Lower bounds from smaller clusters, for a negative biexciton with hole masses 3 and 2 and electron mass 1 in a plane

Five point charges move in a continuous plane, with H = Σ pᵢ²/2mᵢ + Σᵢ<ⱼ qᵢqⱼ/rᵢⱼ and ħ = 1. Particles 1 to 5 have charges +1, +1, −1, −1, −1 and masses 3, 2, 1, 1, 1. E is the bottom of the spectrum, at zero total momentum. No exclusion principle is imposed, as if identical particles were bosons or all had different internal states. Labels such as 13 name groups of particles. Bound E by splitting H.

Bounds are rounded outwards (lower ones down, upper ones up). Gaps, and percentages of them, come from the printed numbers.

If H is split into pieces, E is at least the sum of their ground energies. An attraction −g/r with kinetic energy νk²/2, where the momentum k is conjugate to the separation, has the ground energy −2g²/ν. An isolated pair has ν = 1/mᵢ + 1/mⱼ:
attracting pairs | g | ν | energy alone
13, 14, 15 | 1 | 4/3 | −1.5
23, 24, 25 | 1 | 1.5 | −4/3

Drop the repulsions (12, 34, 35, 45) and divide each particle's kinetic energy equally among its attractions. Rounded down, the pairs get ν₁₃ = ν₁₄ = ν₁₅ = 11/18; ν₂₃ = ν₂₄ = ν₂₅ = 2/3, so E ≥ −2[3 × 1/(11/18) + 3 × 1/(2/3)] ≥ −18.819. Tuning the shares was found to gain under 1%.

At zero total momentum p₁ can be eliminated, and any combination Σcₙpₙ with cⱼ − cᵢ = 1 (and c₁ = 0) is conjugate to the separation of i and j. A semidefinite program picks
k₁₃ = 0.359p₂ + p₃ + 0.227p₄ + 0.227p₅, ν₁₃ = 0.894
k₁₄ = 0.359p₂ + 0.227p₃ + p₄ + 0.227p₅, ν₁₄ = 0.894
k₁₅ = 0.359p₂ + 0.227p₃ + 0.227p₄ + p₅, ν₁₅ = 0.894
k₂₃ = −0.416p₂ + 0.584p₃ − 0.121p₄ − 0.121p₅, ν₂₃ = 0.936
k₂₄ = −0.416p₂ − 0.121p₃ + 0.584p₄ − 0.121p₅, ν₂₄ = 0.936
k₂₅ = −0.416p₂ − 0.121p₃ − 0.121p₄ + 0.584p₅, ν₂₅ = 0.936
To three decimals, Σνk² is 0.832p₂² + 1.333p₃² + 1.333p₄² + 1.333p₅² + 0.667p₂·p₃ + 0.667p₂·p₄ + 0.667p₂·p₅ + 0.667p₃·p₄ + 0.667p₃·p₅ + 0.667p₄·p₅, and twice the kinetic energy is 0.833p₂² + 1.333p₃² + 1.333p₄² + 1.333p₅² + 0.667p₂·p₃ + 0.667p₂·p₄ + 0.667p₂·p₅ + 0.667p₃·p₄ + 0.667p₃·p₅ + 0.667p₄·p₅. Unrounded, the latter minus the former is positive semidefinite. So E ≥ −2[3 × 1/0.894 + 3 × 1/0.936] ≥ −13.122.

A triple can also keep part of a repulsion. Each takes a positive part of the kinetic form, which fixes its three ν (rounded here, with their shares of the isolated values; the rest of each is spent in triples that lack that pair). Its energy is at least inf (hφ)/φ for its Hamiltonian h and any φ > 0 (Barta). Here log φ is a polynomial of 255 terms in compactified distances, and Bernstein expansions verify the infimum. With optimized shares:
134 (and likewise 135, 145): potential −0.38/r₁₃ − 0.38/r₁₄ + 0.49/r₃₄, with ν₁₃ = 0.3979 (30%), ν₁₄ = 0.3979 (30%), ν₃₄ = 0.1839 (9.2%). Its pair 13 alone would have −0.7258, and the triple is above −0.7366.
234 (and likewise 235, 245): potential −0.375/r₂₃ − 0.375/r₂₄ + 0.51/r₃₄, with ν₂₃ = 0.4215 (28%), ν₂₄ = 0.4215 (28%), ν₃₄ = 0.0798 (4.0%). Its pair 23 alone would have −0.6673, and the triple is above −0.6751.
123 (and likewise 124, 125): potential −0.24/r₁₃ − 0.25/r₂₃ + (1/3)/r₁₂, with ν₁₃ = 0.3211 (24%), ν₂₃ = 0.3443 (23%), ν₁₂ = 0.0073 (0.88%). Its pair 23 alone would have −0.3631, and the triple is above −0.3873.
So E ≥ −3 × 0.7366 − 3 × 0.6751 − 3 × 0.3873 ≥ −5.397.

From above, 300 correlated Gaussians give E ≤ −3.528, in ball arithmetic. Relative to that energy:
pieces | E ≥ | gap | seconds
pairs, equal shares | −18.819 | 433% | –
pairs, mixed momenta | −13.122 | 272% | 0.04
triples | −5.397 | 53% | 110
Thus −5.397 ≤ E ≤ −3.528, from the row for triples. Triples close 81% of the gap that pairs leave.

The rest is uncertified. The triples' own trial energies add up to −5.333, so up to about 3.4% of their gap comes from bounding them, and the rest from the splitting. With the repulsions dropped, the best triples would give about −12.4. In the Gaussian state the repulsion is 1.34 (12) and 3.15 (34, 35, 45), or 47% of the pairs' gap of 9.594. Each triple's mean in that state exceeds its bound. The last column is the loss, relative to |E|, of the best splitting without that triple and its copies.
triple | mean | excess, over all copies | loss without it
134 (×3) | −0.5217 | 0.6447 | 50%
234 (×3) | −0.4310 | 0.7323 | 48%
123 (×3) | −0.2234 | 0.4917 | 39%

The relaxations' optimal ⟨1/r⟩, beside the Gaussian state's:
pairs | coupling | pairs' optimum | triples' optimum | Gaussians
12 | +1 | dropped | 0.88 | 1.34
13, 14, 15 | −1 | 4.47 | 2.2 | 1.99
23, 24, 25 | −1 | 4.27 | 2.1 | 1.85
34, 35, 45 | +1 | dropped | 0.48 | 1.05